Intermediate Hamiltonians for the Gaussian well

In the continuum in three dimensions, H = −∇² + V(r) (ħ = 1, mass ½), with V(r) = −400e^(−r²). Bound the lowest level E with ℓ = 0 and with ℓ = 1, by splitting off a solvable Coulomb Hamiltonian H₀ and projecting the rest on N functions. Errors, in brackets, are relative to the binding energy.

Bounds are rounded outwards (lower ones down, upper ones up), and the Sturmians' κ and Z in the safe direction. Errors come from the printed numbers.

Write H = H₀ + W with W > 0. By Cauchy–Schwarz, W ≥ Σ|i⟩(B⁻¹)ᵢⱼ⟨j| for any N functions, where Bᵢⱼ = ⟨i|1/W|j⟩. Bazley takes H₀'s lowest eigenstates, so the levels are bounded below by those of an N×N matrix, but capped at the first level of H₀ that is left out. Ritz's upper bound uses ⟨i|W|j⟩ in place of B⁻¹. Integrals and eigenvalues are enclosed in interval arithmetic, and errors are measured from the middle of a validated node count's interval. The tables give that matrix's lowest eigenvalue, the cap, and the resulting bounds.

For ℓ = 0, −341.895215 < E < −341.895214, and the next level is between −269.65 and −269.64. The base potential −181/r leaves W = 181/r − 400e^(−r²). H₀'s levels begin −8190.25, −32761/16 and −32761/36, and its first two reduced radial functions are r e^(−181r/2) and (1 − 181r/4)r e^(−181r/4). In the first, ⟨1/W⟩ ≈ 0.0000963346, whose inverse 10380.5 replaces ⟨W⟩ ≈ 15980.6. For N = 2, with normalized functions, B ≈ [[0.00009633457, −0.00003915498], [−0.00003915498, 0.0004433823]] and B⁻¹ ≈ [[10767.0, 950.827], [950.827, 2339.36]].
N | matrix's lowest | cap | lower | Ritz | lower, next level
1 | 2190.2 | −32761/16 | −2048 (499%) | 7791 (2380%) | −2048 (660%)
2 | −52.1 | −32761/36 | −911 (166%) | 116 (134%) | −911 (238%)
3 | −301.8 | −32761/64 | −512 (50%) | −266 (22%) | −512 (90%)
4 | −343.35 | −327.61 | −343.4 (0.44%) | −334.1 (2.3%) | −328 (22%)
6 | −342.269 | −32761/196 | −342.27 (0.11%) | −341.65 (0.072%) | −272.2 (0.95%)
The cap sets the lower bound on E at N = 1, 2 and 3.

The deeper base −250/r, tuned for N = 6, has the levels −15625, −3906.25 and −15625/9. In its lowest state, ⟨1/W⟩ ≈ 0.0000492691, whose inverse 20296.7 replaces ⟨W⟩ ≈ 30850.1. For N = 2, with normalized functions, B ≈ [[0.0000492691, −0.0000191804], [−0.0000191804, 0.000211056]] and B⁻¹ ≈ [[21041.1, 1912.18], [1912.18, 4911.85]].
N | matrix's lowest | cap | lower | Ritz | lower, next level
1 | 4671.7 | −3906.25 | −3907 (1040%) | 15226 (4550%) | −3907 (1350%)
2 | 292.0 | −15625/9 | −1737 (408%) | 581 (270%) | −1737 (544%)
3 | −209.7 | −976.5625 | −977 (186%) | −156 (54%) | −977 (262%)
4 | −317.2 | −625 | −625 (83%) | −302 (12%) | −625 (132%)
6 | −342.161 | −15625/49 | −342.17 (0.080%) | −341.71 (0.054%) | −319 (18%)
The cap sets the lower bound on E at N = 1, 2, 3 and 4.

Bound Coulomb states are not complete, but the Sturmians Sₙ, which are r e^(−κr) times Laguerre polynomials orthonormal in the weight 1/r, are. With a base −Z/r, they make H₀ + κ² diagonal, with entries 2κ(n + 1) − Z for n = 0, 1, …. Projecting W on Sₙ/r then proves E ≥ −κ² if that diagonal plus B⁻¹ is positive, and no omitted entry is negative. Any Z ≥ 172 keeps W positive, and Z is taken about as large as the omitted entries allow. The Ritz column uses its own κ, at which −κ² is its result. For N = 1, κ = 45.3 and Z = 181 give the entries −90.4 and 0.2, and B⁻¹ ≈ 171.945 lifts the first to 82. For N = 2, κ = 30.2 and Z = 181 give the entries −120.6, −60.2 and 0.2. Then B ≈ [[0.005979526, −0.0003620486], [−0.0003620486, 0.006557038]], and the sum [[47.1983, 9.26503], [9.26503, 92.8195]] has determinant 4300.
N | κ | Z | lower | Sturmian Ritz | time
1 | 45.3 | 181 | −2053 (500%) | −196 (43%) | 50 ms
2 | 30.2 | 181 | −913 (167%) | −292 (15%) | 0.2 s
3 | 22.7 | 181 | −516 (51%) | −326 (4.6%) | 0.3 s
4 | 18.4977 | 184 | −342.17 (0.080%) | −338.7 (0.93%) | 0.5 s
6 | 18.490433 | 258 | −341.89612 (0.00026%) | −341.8923 (0.00085%) | 0.8 s
From below, six Sturmians beat the best result with six bound states.

For ℓ = 1, −304.462839 < E < −304.462838, and the next level is between −235.4501 and −235.4500. With the base −181/r, H₀'s levels begin −32761/16, −32761/36 and −32761/64, and its first two reduced radial functions are r²e^(−181r/4) and (1 − 181r/12)r²e^(−181r/6). In the first, ⟨1/W⟩ ≈ 0.000359029, whose inverse 2785.29 replaces ⟨W⟩ ≈ 3696.59. For N = 2, with normalized functions, B ≈ [[0.0003590292, −0.0001615399], [−0.0001615399, 0.001185561]] and B⁻¹ ≈ [[2967.20, 404.299], [404.299, 898.571]].
N | matrix's lowest | cap | lower | Ritz | lower, next level
1 | 737.7 | −32761/36 | −911 (199%) | 1650 (642%) | −911 (287%)
2 | −162.5 | −32761/64 | −512 (68%) | −69 (77%) | −512 (117%)
3 | −298.01 | −327.61 | −328 (7.7%) | −270 (11%) | −328 (39%)
4 | −305.299 | −32761/144 | −305.30 (0.27%) | −303.93 (0.18%) | −241.8 (2.7%)
6 | −304.563 | −32761/256 | −304.57 (0.035%) | −304.431 (0.010%) | −235.547 (0.041%)
The cap sets the lower bound on E at N = 1, 2 and 3.

The deeper base −220/r, tuned for N = 6, has the levels −3025, −12100/9 and −756.25. In its lowest state, ⟨1/W⟩ ≈ 0.000229711, whose inverse 4353.30 replaces ⟨W⟩ ≈ 5650.99. For N = 2, with normalized functions, B ≈ [[0.000229711, −0.0000947540], [−0.0000947540, 0.000678916]] and B⁻¹ ≈ [[4619.23, 644.690], [644.690, 1562.91]].
N | matrix's lowest | cap | lower | Ritz | lower, next level
1 | 1328.3 | −12100/9 | −1345 (342%) | 2626 (963%) | −1345 (471%)
2 | −36.4 | −756.25 | −757 (149%) | 83 (127%) | −757 (222%)
3 | −259.4 | −484 | −484 (59%) | −228 (25%) | −484 (106%)
4 | −302.91 | −3025/9 | −337 (11%) | −296.3 (2.7%) | −337 (43%)
6 | −304.46402 | −3025/16 | −304.4641 (0.00041%) | −304.4615 (0.00044%) | −235.83 (0.16%)
The cap sets the lower bound on E at N = 1, 2, 3 and 4.

With Sturmians, the entries are 2κ(n + 2) − Z. For N = 1, κ = 30.2 and Z = 181 give the entries −60.2 and 0.2, and B⁻¹ ≈ 153.530 lifts the first to 93. For N = 2, κ = 22.7 and Z = 181 give the entries −90.2, −44.8 and 0.6. Then B ≈ [[0.006944435, −0.0009374342], [−0.0009374342, 0.008185815]], and the sum [[56.0613, 16.7497], [16.7497, 79.2807]] has determinant 4200.
N | κ | Z | lower | Sturmian Ritz | time
1 | 30.2 | 181 | −913 (200%) | −190 (38%) | 50 ms
2 | 22.7 | 181 | −516 (69%) | −262 (14%) | 0.2 s
3 | 18.1 | 181 | −328 (7.7%) | −293 (3.8%) | 0.3 s
4 | 17.44968 | 209 | −304.492 (0.0096%) | −303.0 (0.48%) | 0.4 s
6 | 17.448875 | 279 | −304.46324 (0.00013%) | −304.446 (0.0055%) | 0.7 s
From below, six Sturmians beat the best result with six bound states.